Diffusion coefficient of an exclusion process with longer or concerted jumps

Each site of an infinite chain is empty (0) or holds a particle (1). Strings of adjacent sites change at these rates:
1101 ⇌ 1011: 2 both ways
1010 ⇌ 0101: 2 both ways
110 ⇌ 011: 2 both ways
In equilibrium the sites are independent, and 0, 1 have probabilities 3/4, 1/4. Particles are conserved, so there is no gap: if nothing else is conserved, hydrodynamics predicts that a wave of small wave number k relaxes at the rate Dk². Bound the Green–Kubo coefficient D.

Bounds are rounded outwards (lower ones down, upper ones up). Percentages come from the printed bounds, and the one after “at least” is rounded down.

The density is 1/4, and the particle number's variance per site is χ = 3/16. By the Varadhan–Spohn formula, Dχ is the infimum of ΣPc(d + δG)². The sum is over the forward moves, of probability P, rate c and particle displacement d, and δG is the change in any weighted count G of local patterns. G = 0 gives Dχ ≤ (3/256)(2) + (9/256)(2)(4) + (3/64)(2)(4) = 87/128, so D ≤ 29/8.

Upper bounds. Let N count a pattern, with * for any site. Scaling one count optimally removes b²/A, where b = ΣPc·d·δG and A = ΣPc·δG². For G = N(1*11) − N(11*1), the flux Pc, in units of 1/131072, splits by (d, δG) as (1, 0): 588, (1, 1): 1512, (1, 2): 972, (2, −2): 243, (2, −1): 2484, (2, 0): 12918, (2, 1): 5292, (2, 2): 567. The distinct gains from a pattern of up to 4 sites that contains no 0, alone or less its mirror image:
G | b | A | D ≤
N(1*11) | 81/2048 | 297/4096 | 3.510
N(1*11) − N(11*1) | 81/1024 | 513/4096 | 3.359

Lower bounds. Take other reversible rates a, of either sign, on the same moves, such that forward minus backward rates in a window equal h(window less its last site) − h(window less its first). Then ΣPa·δG = 0 for every G, and Cauchy–Schwarz gives Dχ ≥ (ΣPad)²/Σ(Pa²/c).
With each rule padded to 4 sites (an odd extra site goes on the right), take a = −2 for 1101→1011, 2 for 1010→0101, 3 for 1100→0110, 3 for 1101→0111. Then h = 2[1*1] + 3[11*] − 2[111], where brackets test a pattern. So Dχ ≥ (51/128)²/(39/128), and D ≥ 289/104.
With each rule padded to 6 sites (an odd extra site goes on the right), take a = −1 for 011010→010110, 1 for 111011→110111, 3 for 010100→001010, 2 for 010101→001011, 2 for 110100→101010, 1 for 110101→101011, 4 for 011000→001100, 4 for 011001→001101, 3 for 011010→001110, 3 for 011011→001111, 3 for 111000→101100, 3 for 111001→101101, 1 for 111010→101110, 1 for 111011→101111, and otherwise 0. Then h = 3[*1*1*] − [*1*11] + 4[*11**] − 4[*111*] + [*1111] + [1*1*1] + [1*11*] − [11*1*] − [111**] − [111*1] + [1111*]. So Dχ ≥ (63/128)²/(843/2048), and D ≥ 882/281.

Optimizing over all patterns, or all such rates, within a window:
sites | independent choices of a | D ≥ | D ≤ | seconds
2 | – | – | 3.625 | 0.01
3 | – | – | 3.625 | <0.01
4 | 2 | 2.781 | 3.359 | 0.01
5 | – | – | 3.328 | 0.02
6 | 5 | 3.144 | 3.318 | 0.1
7 | – | – | 3.310 | 0.4
8 | 12 | 3.223 | 3.305 | 2
10 | 41 | 3.270 | – | 1

So 3.270 ≤ D ≤ 3.305, a width of 1.1% of the upper bound. The uncorrelated estimate G = 0 is too high by at least 9.6%. With the same rates at other densities (a on 8 sites, G on 7):
density | bound from G = 0 | D ≥ | D ≤
1/28 | 0.5638 | 0.5527 | 0.5537
1/10 | 1.540 | 1.460 | 1.471
1/2 | 6.500 | 5.576 | 5.896
3/4 | 8.625 | 7.980 | 8.267